Relaxation rate of a facilitated spin chain with a softened constraint

In equilibrium the sites of an infinite chain independently hold 0 or 1, with probabilities 1/4 and 3/4. Site i is redrawn at rate 1 if all of {i + 1, i + 2} are 1, and at rate 1/10 otherwise. Bound the generator's gap Δ.

All bounds are rounded outwards (lower ones down, upper ones up). The percentage width comes from the printed bounds, as does the percentage after “at least”, which is rounded down.

Minus the generator is H = Σhᵢ, where hᵢ = g(1 − average over site i), and the rate g depends on the context, which is written with a dot for that site. Comparison with independent sites gives Δ ≥ 1/10.

On 2 free sites (in parentheses) between fixed ones, the nonzero blocks of H are
(00,01,10,11)00 (and 1 more with this spectrum): [[6,−3,−3,0], [−1,4,0,−3], [−1,0,4,−3], [0,−1,−1,2]]/40, eigenvalues 0, 1/10 (×2), 1/5
(00,01,10,11)10: [[6,−3,−3,0], [−1,31,0,−30], [−1,0,4,−3], [0,−10,−1,11]]/40, characteristic polynomial x(10x − 1)(400x² − 480x + 71), eigenvalues 0, 1/10, (12 − √73)/20, (12 + √73)/20
(00,01,10,11)11: [[33,−30,−3,0], [−10,40,0,−30], [−1,0,31,−30], [0,−10,−10,20]]/40, characteristic polynomial x(x − 1)(40x² − 84x + 35), eigenvalues 0, (21 − √91)/20, 1, (21 + √91)/20

On 3 free sites, the slowest blocks of H are
(000,001,010,011,100,101,110,111)00 (and 1 more with this spectrum): [[9,−3,−3,0,−3,0,0,0], [−1,7,0,−3,0,−3,0,0], [−1,0,7,−3,0,0,−3,0], [0,−1,−1,32,0,0,0,−30], [−1,0,0,0,7,−3,−3,0], [0,−1,0,0,−1,5,0,−3], [0,0,−1,0,−1,0,5,−3], [0,0,0,−10,0,−1,−1,12]]/40, characteristic polynomial x(10x − 1)²(5x − 1)²(8000x³ − 12000x² + 4120x − 381), eigenvalues 0, 1/10 (×2), 0.156, 1/5 (×2), 0.290, …
(000,001,010,011,100,101,110,111)10: [[9,−3,−3,0,−3,0,0,0], [−1,34,0,−30,0,−3,0,0], [−1,0,7,−3,0,0,−3,0], [0,−10,−1,41,0,0,0,−30], [−1,0,0,0,7,−3,−3,0], [0,−1,0,0,−1,32,0,−30], [0,0,−1,0,−1,0,5,−3], [0,0,0,−10,0,−10,−1,21]]/40, characteristic polynomial x(10x − 1)(400x² − 480x + 71)(25600x⁴ − 66560x³ + 49664x² − 13216x + 1119), eigenvalues 0, 1/10, 0.171, (12 − √73)/20, 0.273, …

A short certificate, checked exactly, is M = 0.34{h₁,h₂} + 0.66{h₂,h₃} + {h₁,h₃} + ΣᵢΣ_P aᵢ(P) g(P) Pᵢ ≥ 0, where h = Σg(P) P, with one projector P for each context:
context | g | a₁, a₂, a₃ | g − Σa
·00 | 1/10 | 0.017, −0.014, 0.001 | 0.096
·01 | 1/10 | −0.06, 0.063, 0.001 | 0.096
·10 | 1/10 | −0.004, 0.007, 0.001 | 0.096
·11 | 1 | 0.41, 0.194, 0.3 | 0.096
The anticommutators have total weight 1 at each distance up to 2, as in H², and farther terms commute and have products ≥ 0. So the translates of M add up to at most H² − 0.096H, and Δ ≥ 0.096.

Upper bounds. A test function Σₓe^(ikx)uₓ gives Δ ≤ f/S, its Dirichlet form over its variance, per site. Below, [w] is 1 where the string w occurs and 0 elsewhere. For u = [00] at k = 0, f sums probability × rate × |change|² over one direction of each move that contributes: 0(1→0)0 3/64 × 1/40 × 4; 0(1→0)10 9/256 × 1/40 × 1; 0(1→0)11 27/256 × 1/4 × 1; 1(1→0)0 9/64 × 1/40 × 1. S is the Fourier sum of the covariances at all distances, and both come from unrounded values. The best few distinct bounds from each length of string, with k the best multiple of π/2 or π/3 for each u:
u | mean | covariance at distance 0, 1, … | k | S | f | Δ ≤
[0] | 1/4 | 3/16 | 0 | 3/16 | 291/2560 | 97/160
[00] | 1/16 | 15/256, 3/256 | 0 | 21/256 | 363/10240 | 121/280
[10] | 3/16 | 39/256, −9/256 | π | 57/256 | 993/10240 | 331/760
[000] | 1/64 | 63/4096, 15/4096, 3/4096 | 0 | 99/4096 | 441/40960 | 49/110
[010] | 3/64 | 183/4096, −9/4096, 27/4096 | π | 255/4096 | 1119/40960 | 373/850
[1010] | 9/256 | 0.0339, −81/65536, 351/65536, −81/65536 | π | 0.04958 | 0.02195 | 0.443
[01010] | 9/1024 | 0.00871, −0.0000772, 0.00157, −0.0000772, … | π | 0.012626 | 0.0063772 | 0.506
[101010] | 27/4096 | 0.00655, −0.0000435, 0.00119, −0.0000435, … | π | 0.00957 | 0.00503 | 0.526
Optimizing u on 2, 3, 7, 9 sites (2, 4, 64, 256 parameters, 0.4 s) gives Δ ≤ 0.419, 0.355, 0.2968, 0.2946.

Lower bounds. Let εₘ be the least nonzero level of m consecutive terms with the worst fixed boundary. Terms more than 2 apart commute, so their products are ≥ 0, and ‖h‖ ≤ 1. Squaring the block and adding its translates, as Knabe did, then gives Δ ≥ (mεₘ − 2²)/(m − 2), which no length below makes positive. More flexibly, a semidefinite program makes Σᵢⱼhᵢhⱼ/(m − |i − j|) − γΣhᵢ/m + Y⊗1 − 1⊗Y ≥ 0 on the block, where Y acts on the excited states of m − 1 terms, within each class of strings that they connect. Over all translates Y cancels and only distant products are missing, so H² ≥ γH and Δ ≥ γ.
m | largest matrix | εₘ ≥ | that boundary | unknowns in Y | γ | seconds
3 | 8 | 1/10 | …00 | 24 | 0.112 | 0.02
4 | 16 | 1/10 | …00 | 112 | 0.205 | 0.03
5 | 32 | 1/10 | …00 | 480 | 0.263 | 0.1
6 | 64 | 1/10 | …00 | 1984 | 0.280 | 2
7 | 128 | 0.099999 | …00 | 8064 | 0.2898 | 84
8 | 256 | 0.099999 | …00 | – | not run | 0.1

What mattered at m = 6. Each version of that inequality is limited by a worst block state (uncertified), whose products at distance 0, 1, … add up to about the best γ, in units of its energy. With Y = 0 it has ≈0, ≈0, ≈0, ≈0, 40, 60% of its energy on successive terms (averaged over degenerate states), whereas Y forces equal shares.
version | % of its energy in the leading contexts | products by distance | γ
Y = 0 | ·10: 50, ·00: 30, ·01: 20 | 0.1000, ≈0, ≈0, ≈0, ≈0, ≈0 | 0.0999
no products beyond distance 2 | ·10: 34, ·11: 33, ·00: 18, ·01: 15 | 0.397, −0.096, −0.125 | 0.176
full | ·11: 40, ·10: 30, ·00: 18, ·01: 12 | 0.464, −0.124, −0.121, 0.028, 0.027, 0.006 | 0.280

So 0.2898 ≤ Δ ≤ 0.2946, a width of 1.6% of the upper bound. The level ε₈ ≤ 0.100001, with ≈0, ≈0, ≈0, ≈0, ≈0, ≈0, 40, 60% of its energy on successive terms (averaged over its degenerate states), lies at least 65% below Δ: the ends put it inside the bulk gap.